Density-matrix conditions for a C₁₁H₁₁ anion with one square in the Hubbard model

The neutral parent is C₁₁H₁₁, with the SMILES [CH2]C(=C)C=CC(=C)C1=CC=C1. Its 11 carbons, numbered in that order, have one π orbital each, and the 11 bonds are 1–2–3, 4–5–6–7, 8–9–10–11, 2–4, 6–8 and 8–11. The Hamiltonian is H = −t Σ hᵢⱼ + U Σ nᵢ↑nᵢ↓, where hᵢⱼ = Σσ (c†ᵢσ cⱼσ + h.c.) hops along a bond. Here t = 1 and U = 2, so energies are in units of t.

We bound E₀, the lowest energy of this finite lattice model with 12 π electrons and any spin, by minimizing ⟨H⟩ under conditions that every two-electron density matrix obeys. The dual solutions are verified in interval arithmetic.

Bounds are rounded outwards (lower ones down, upper ones up). Gaps, gains and their percentages come from the printed numbers.

The Hückel levels are ±2.268, ±1.877, ±1.414, ±0.575 and 0 (three times), so 12 free electrons leave an open shell, with four in the three orbitals at 0. The best determinant found, which breaks spin symmetry with |n↑ − n↓| up to 0.70, gives E₀ ≤ −6.349 and a Lanczos vector of spin 1 over 213,444 determinants gives E₀ ≤ −6.898, a correlation energy of 0.549.

Averaged over spin rotations and the four permutations of the atoms that preserve H, the one- and two-electron density matrices have 2023 distinct entries, which fix ⟨H⟩ and are tied by ⟨Σnᵢ⟩ = 12 and ⟨c†c(Σnᵢ − 12)⟩ = 0. Condition D asks for ⟨A†A⟩ ≥ 0 for every combination A of products cc, which gives blocks of 66 singlet and 55 triplet pairs. Alone, it lets all 66 electron pairs take the ground state of two electrons with the one-body terms divided by 11. That energy is at least −0.3794 for a singlet and −0.3769 for a triplet, so E₀ ≥ 66×(−0.3794) = −25.0404. This puts 9.25 electrons in one orbital.

Q does the same for c†c†, and G for c†c less a constant, with 121 charge and 121 spin operators. T1 and T2 ask for ⟨A†A + AA†⟩ ≥ 0 with A made of ccc or of c†cc, in which three-electron terms cancel. Here their terms lie on at most two atoms or on one of the 14 connected triples. Symmetry splits the blocks further.

conditions | largest block | seconds | E₀ ≥ | gap/correlation energy
DQ | 47 | 4.1 | −8.371 | 268%
DG | 83 | 11 | −7.432 | 97%
DQG | 83 | 12 | −7.184 | 52%
DQG + T1 | 93 | 14 | −7.121 | 41%
DQG + T2 terms within a bond | 83 | 11 | −7.184 | 52%
DQG + T2 terms on any two atoms | 231 | 18 | −7.143 | 45%
DQG + T1 + T2 | 288 | 31 | −7.043 | 26%

The optima found violate the missing conditions by these lowest eigenvalues, for A with a unit vector of coefficients over distinct products of spin orbitals.

optimum | Q (singlet, triplet) | G (charge, spin) | T1 (spin ½, 3/2) | T2 (spin ½, 3/2)
D | −4.8, −4.8 | −23, −46 | −3.7, −2.3 | −20, −19
DQ | imposed | −0.32, −0.33 | −0.069, −0.033 | −0.39, −0.32
DG | −0.19, −0.018 | imposed | −0.15, −0.016 | −0.15, −0.025
DQG | imposed | imposed | −0.014, −0.014 | −0.019, −0.017
DQG + T1 | imposed | imposed | imposed | −0.015, −0.012

A most violated T2 operator at the DQG optimum has 7%, 63% and 30% of its weight on one, two and three atoms. Of the 0.141 that T1 and T2 gain together, T1 alone brings 45% and T2 within bonds 0%. Taking one block out of DQG lowers its unrounded bound by 0.240 for G's spin block, 0.225 for Q's singlets, 0.080 for D's singlets, 0.052 for G's charge block and 0.005 for Q's triplets, and by under 0.001 for D's triplets. Some of the uncertified optimal moments compare with the symmetry-averaged trial state's as follows.

moment | DQ | DQG | all five | trial state
⟨n₁⟩ | 1.103 | 1.095 | 1.093 | 1.010
⟨n₂⟩ | 1.062 | 1.050 | 1.048 | 1.007
⟨n₄⟩ | 1.035 | 1.053 | 1.056 | 1.044
⟨n₅⟩ | 1.032 | 1.040 | 1.042 | 1.012
⟨n₆⟩ | 1.067 | 1.071 | 1.081 | 1.099
⟨n₁↑n₁↓⟩ | 0.129 | 0.158 | 0.164 | 0.111
⟨n₂↑n₂↓⟩ | 0.137 | 0.201 | 0.212 | 0.190
⟨n₄↑n₄↓⟩ | 0.106 | 0.183 | 0.195 | 0.193
⟨n₅↑n₅↓⟩ | 0.106 | 0.177 | 0.187 | 0.176
⟨n₆↑n₆↓⟩ | 0.135 | 0.212 | 0.233 | 0.252
⟨h₁₂⟩ | 1.198 | 1.156 | 1.157 | 1.190
⟨h₂₄⟩ | 0.739 | 0.850 | 0.862 | 0.784
⟨h₄₅⟩ | 1.546 | 1.438 | 1.458 | 1.527
⟨h₅₆⟩ | 0.773 | 0.876 | 0.881 | 0.823
⟨h₆₇⟩ | 1.335 | 1.262 | 1.259 | 1.312
⟨S₁·S₂⟩ | −0.541 | −0.256 | −0.238 | −0.255
⟨S₂·S₄⟩ | −0.196 | −0.129 | −0.119 | −0.092
⟨S₄·S₅⟩ | −0.801 | −0.350 | −0.347 | −0.371
⟨S₅·S₆⟩ | −0.212 | −0.134 | −0.118 | −0.094
natural occupation 5 | 1.509 | 1.519 | 1.538 | 1.867
natural occupation 6 | 1.293 | 1.204 | 1.191 | 1.000
natural occupation 7 | 1.192 | 1.111 | 1.084 | 1.000
natural occupation 8 | 0.110 | 0.283 | 0.298 | 0.177

As U varies, the first three rungs give these lower bounds.

U | best determinant | trial spin | E₀ ≤ | DQ | DG | DQG | last gap/correlation energy
−4 | −28.969 | 0 | −29.889 | −184.908 | −30.367 | −30.248 | 39%
1 | −9.223 | 1 | −9.390 | −10.011 | −9.596 | −9.474 | 50%
2 | −6.349 | 1 | −6.898 | −8.371 | −7.432 | −7.184 | 52%
4 | −1.802 | 1 | −2.889 | −5.673 | −4.147 | −3.624 | 68%
8 | 4.265 | 1 | 3.024 | −1.060 | 0.308 | 1.675 | 109%
16 | 13.117 | 1 | 12.355 | 7.378 | 6.428 | 10.437 | 252%